A rotor, row by row in Fourier space

(a) A particle on a ring has H = (p − 1/4)² + V on 2π-periodic functions, with p = −i d/dθ and V = −2 cos θ + cos 3θ. Enclose its lowest energy E₀.
(b) As in (a), with H = (p − 1/3)² + V.
(c) As in (a), with H = (p − 1/2)² + V.

Bounds are rounded outwards (lower ones down, upper ones up). Gaps and percentages come from the rounded numbers as printed.

(a) On e^(inθ), H has the diagonal dₙ = (n − 1/4)², with −1 at distance 1 and 1/2 at distance 3. For weights wₙ > 0, 2|ab| ≤ ta² + b²/t with t = wₘ/wₙ on each link shows that H ≥ E if (dₙ − E)wₙ ≥ Σ|Hₙₘ|wₘ, summed over m ≠ n, in every row. Start from w = 1 and raise the weights to the least integers that work.

For E = −4/3 the weights are 3, 7, 14, 11, 4, 2 at n = −2, …, 3:
  n = −2: (307/48)·3 = 307/16 ≥ (1 + 7) + (1/2)(1 + 11) = 14
  n = −1: (139/48)·7 = 973/48 ≥ (3 + 14) + (1/2)(1 + 4) = 39/2
  n = 0: (67/48)·14 = 469/24 ≥ (7 + 11) + (1/2)(1 + 2) = 39/2
  n = 1: (91/48)·11 = 1001/48 ≥ (14 + 4) + (1/2)(3 + 1) = 20
  n = 2: (211/48)·4 = 211/12 ≥ (11 + 2) + (1/2)(7 + 1) = 17
  n = 3: (427/48)·2 = 427/24 ≥ (4 + 1) + (1/2)(14 + 1) = 25/2
Further out w = 1, the left side is at least 571/48 and the right at most 23/2. So E₀ ≥ −4/3 > −1.334.

For E = −5/4 the weights are 3, 7, 21, 45, 34, 12, 5, 2 at n = −3, …, 4:
  n = −3: (189/16)·3 = 567/16 ≥ (1 + 7) + (1/2)(1 + 45) = 31
  n = −2: (101/16)·7 = 707/16 ≥ (3 + 21) + (1/2)(1 + 34) = 83/2
  n = −1: (45/16)·21 = 945/16 ≥ (7 + 45) + (1/2)(1 + 12) = 117/2
  n = 0: (21/16)·45 = 945/16 ≥ (21 + 34) + (1/2)(3 + 5) = 59
  n = 1: (29/16)·34 = 493/8 ≥ (45 + 12) + (1/2)(7 + 2) = 123/2
  n = 2: (69/16)·12 = 207/4 ≥ (34 + 5) + (1/2)(21 + 1) = 50
  n = 3: (141/16)·5 = 705/16 ≥ (12 + 2) + (1/2)(45 + 1) = 37
  n = 4: (245/16)·2 = 245/8 ≥ (5 + 1) + (1/2)(34 + 1) = 47/2
Further out w = 1, the left side is at least 309/16 and the right at most 15. So E₀ ≥ −5/4 = −1.25.

The amplitudes −1, 0, 7, 19, 13, 2, −1, −1 from n = −3 give E₀ ≤ [169/16 + 1225/16 + 361/16 + 1521/16 + 49/4 + 121/16 + 225/16 − 2(133 + 247 + 26 − 2 + 1) + (−19 + 14 − 19 − 13)]/(1 + 49 + 361 + 169 + 4 + 1 + 1) = −4867/4688 < −1.038.

So −1.250 ≤ E₀ ≤ −1.038, a gap of 19% of the zero-point energy (1.10). Numerically (uncertified) E₀ ≈ −1.0477. On the same scale the lower bounds −1.334 and −1.250 miss it by 26% and 18%, and the upper by 0.88%. Weights ignore the links' signs, and so can't pass about −1.219, the numerical level with every link made negative.

(b) On e^(inθ), H has the diagonal dₙ = (n − 1/3)², with −1 at distance 1 and 1/2 at distance 3.

For E = −4/3 the weights are 2, 6, 13, 11, 5, 2 at n = −2, …, 3:
  n = −2: (61/9)·2 = 122/9 ≥ (1 + 6) + (1/2)(1 + 11) = 13
  n = −1: (28/9)·6 = 56/3 ≥ (2 + 13) + (1/2)(1 + 5) = 18
  n = 0: (13/9)·13 = 169/9 ≥ (6 + 11) + (1/2)(1 + 2) = 37/2
  n = 1: (16/9)·11 = 176/9 ≥ (13 + 5) + (1/2)(2 + 1) = 39/2
  n = 2: (37/9)·5 = 185/9 ≥ (11 + 2) + (1/2)(6 + 1) = 33/2
  n = 3: (76/9)·2 = 152/9 ≥ (5 + 1) + (1/2)(13 + 1) = 13
Further out w = 1, the left side is at least 112/9 and the right at most 10. So E₀ ≥ −4/3 > −1.334.

For E = −5/4 the weights are 3, 7, 21, 48, 40, 14, 5, 2 at n = −3, …, 4:
  n = −3: (445/36)·3 = 445/12 ≥ (1 + 7) + (1/2)(1 + 48) = 65/2
  n = −2: (241/36)·7 = 1687/36 ≥ (3 + 21) + (1/2)(1 + 40) = 89/2
  n = −1: (109/36)·21 = 763/12 ≥ (7 + 48) + (1/2)(1 + 14) = 125/2
  n = 0: (49/36)·48 = 196/3 ≥ (21 + 40) + (1/2)(3 + 5) = 65
  n = 1: (61/36)·40 = 610/9 ≥ (48 + 14) + (1/2)(7 + 2) = 133/2
  n = 2: (145/36)·14 = 1015/18 ≥ (40 + 5) + (1/2)(21 + 1) = 56
  n = 3: (301/36)·5 = 1505/36 ≥ (14 + 2) + (1/2)(48 + 1) = 81/2
  n = 4: (529/36)·2 = 529/18 ≥ (5 + 1) + (1/2)(40 + 1) = 53/2
Further out w = 1, the left side is at least 721/36 and the right at most 15. So E₀ ≥ −5/4 = −1.25.

The amplitudes −1, 0, 6, 18, 14, 3, −1, −1 from n = −3 give E₀ ≤ [100/9 + 64 + 36 + 784/9 + 25 + 64/9 + 121/9 − 2(108 + 252 + 42 − 3 + 1) + (−18 + 18 − 18 − 14)]/(1 + 36 + 324 + 196 + 9 + 1 + 1) = −2647/2556 < −1.035.

So −1.250 ≤ E₀ ≤ −1.035, a gap of 19% of the zero-point energy (1.11). Numerically (uncertified) E₀ ≈ −1.0461. On the same scale the lower bounds −1.334 and −1.250 miss it by 26% and 18%, and the upper by 1.0%. Weights ignore the links' signs, and so can't pass about −1.218, the numerical level with every link made negative.

(c) On e^(inθ), H has the diagonal dₙ = (n − 1/2)², with −1 at distance 1 and 1/2 at distance 3.

For E = −4/3 the weights are 2, 5, 12, 12, 5, 2 at n = −2, …, 3, and by symmetry half the rows suffice:
  n = 1: (19/12)·12 = 19 ≥ (12 + 5) + (1/2)(2 + 1) = 37/2
  n = 2: (43/12)·5 = 215/12 ≥ (12 + 2) + (1/2)(5 + 1) = 17
  n = 3: (91/12)·2 = 91/6 ≥ (5 + 1) + (1/2)(12 + 1) = 25/2
Further out w = 1, the left side is at least 163/12 and the right at most 19/2. So E₀ ≥ −4/3 > −1.334.

For E = −5/4 the weights are 2, 6, 15, 15, 6, 2 at n = −2, …, 3, and by symmetry half the rows suffice:
  n = 1: (3/2)·15 = 45/2 ≥ (15 + 6) + (1/2)(2 + 1) = 45/2
  n = 2: (7/2)·6 = 21 ≥ (15 + 2) + (1/2)(6 + 1) = 41/2
  n = 3: (15/2)·2 = 15 ≥ (6 + 1) + (1/2)(15 + 1) = 15
Further out w = 1, the left side is at least 27/2 and the right at most 11. So E₀ ≥ −5/4 = −1.25.

The amplitudes −1, −1, 4, 16, 16, 4, −1, −1 from n = −3 give E₀ ≤ [49/4 + 25/4 + 36 + 64 + 64 + 36 + 25/4 + 49/4 − 2(1 − 4 + 64 + 256 + 64 − 4 + 1) + (−16 − 16 + 16 − 16 − 16)]/(1 + 1 + 16 + 256 + 256 + 16 + 1 + 1) = −567/548 < −1.034.

So −1.250 ≤ E₀ ≤ −1.034, a gap of 19% of the zero-point energy (1.11). Numerically (uncertified) E₀ ≈ −1.0445. On the same scale the lower bounds −1.334 and −1.250 miss it by 26% and 19%, and the upper by 0.95%. Weights ignore the links' signs, and so can't pass about −1.217, the numerical level with every link made negative.